Three electrons in a lattice of three wells, in one dimension

Three electrons (ħ = m = 1) move in the continuum between hard walls at x = ±3, in the potential v(x) = −2 cos(πx). They have the softened Coulomb repulsion w(r) = 2/√(r² + 0.0625). E is the lowest doublet, and E′ the lowest quartet.

Bounds, including those on w, one-electron levels and Onsager's cost, are rounded outwards (lower ones down, upper ones up). Gaps come from the printed numbers.

The lowest one-electron levels are:
orbital | free wavenumber | energy to first order in v | certified at least
1 | (1/6)π | 0.137 + 0 | −0.281
2 | (1/3)π | 0.548 + 0 | −0.031
3 | (1/2)π | 1.234 − 1.000 | 0.142
4 | (2/3)π | 2.193 + 0 | 2.562
5 | (5/6)π | 3.427 + 0 | 3.612
Dropping w gives E ≥ −2 × 0.281 − 0.031 = −0.593, and w ≥ w(6) ≥ 0.333 for each of three pairs raises that to 0.406.

Onsager: w is positive definite, so the three electrons with countercharges 0.7, 0.7 and 0.7 at −2, 0 and 2 have energy ≥ 0, self-terms included. In place of their repulsion, v gains 0.7w(|x + 2|) + 0.7w(|x|) + 0.7w(|x − 2|), at a cost of ½(3 + 0.7² + 0.7² + 0.7²)w(0) + 0.98w(2) + 0.49w(4) ≤ 19.097. The new levels give E ≥ 2 × 4.466 + 4.722 − 19.097 = −5.443, worse than dropping w.

A preliminary trial state gives E ≤ 2.55. Bazley's inequality w ≥ P[P(w + c)⁻¹P]⁻¹P − c holds for any projection P and shift c > 0. If P keeps the orbital products with energy under the cutoff 2.55 + 3c, all others stay at or above 2.55, and a finite matrix gives the bound. Projected singly, the pairs in the orbitals (1,1,2), even or odd under exchange, would trade means for harmonic means:
pair | number | ⟨w⟩ | 1/⟨1/(w + 0.5)⟩ − 0.5
(1,1) even | 1 | 2.807 | 1.714
(1,2) odd | 1.5 | 1.665 − 0.744 ≈ 0.921 | 0.820
(1,2) even | 0.5 | 1.665 + 0.744 ≈ 2.409 | 1.552
First order is about −0.593 + 2.807 + 1.5 × 0.921 + 0.5 × 2.409 ≈ 4.800. The cutoff 4.05 keeps 26 doublets and gives 2.535. The best trial state's main configurations in the first eight orbitals have these uncertified weights.
orbitals | energy | in that matrix's lowest state | in the best trial state
(1,1,2) | −2 × 0.281 − 0.031 = −0.593 | 0.4201 | 0.4110
(1,2,3) | −0.281 − 0.031 + 0.142 = −0.170 | 0.3251 | 0.3255
(2,3,3) | −0.031 + 2 × 0.142 = 0.253 | 0.2326 | 0.2397
(1,2,5) | −0.281 − 0.031 + 3.612 = 3.300 | 0.0067 | 0.0064
(1,1,4) | −2 × 0.281 + 2.562 = 2.000 | 0.0056 | 0.0054
(1,3,4) | −0.281 + 0.142 + 2.562 = 2.423 | 0.0053 | 0.0052
(3,3,4) | 2 × 0.142 + 2.562 = 2.846 | 0.0028 | 0.0031
all others | – | 0.0018 | 0.0037

Rayleigh–Ritz gives upper bounds, and gaps are relative to w's effect, 3.14.
c | cutoff | states | lower | upper | gap | time
0.5 | 4.05 | 26 | 2.535 | 2.563 | 0.89% | 50 ms
2 | 8.55 | 69 | 2.5478 | 2.5497 | 0.061% | 60 ms
5 | 17.55 | 213 | 2.54872 | 2.54915 | 0.014% | 90 ms
10 | 32.55 | 551 | 2.548948 | 2.549046 | 0.0031% | 0.25 s
20 | 62.55 | 1526 | 2.549006 | 2.549022 | 0.00051% | 3.2 s
So 2.549006 ≤ E ≤ 2.549022. The trial state has ⟨Σw⟩ ≈ 2.72 and largest natural occupations 1.191, 0.999, 0.807, 0.002.

The same method encloses the other state.
state | bound without w | main orbitals and weight | lower | upper | minus E
lowest quartet | −0.170 | (1,2,3), 98% | 2.5725346 | 2.5725391 | [0.0235126, 0.0235331]

Other repulsions give:
w | E | E′ − E
0.2/√(r² + 0.0625) | [−0.12458, −0.12446] | [0.23631, 0.23644]
0.5/√(r² + 0.0625) | [0.40599, 0.40619] | [0.12389, 0.12410]
1/√(r² + 0.0625) | [1.15780, 1.15798] | [0.06112, 0.06132]
3/√(r² + 0.0625) | [3.88851, 3.88857] | [0.01120, 0.01128]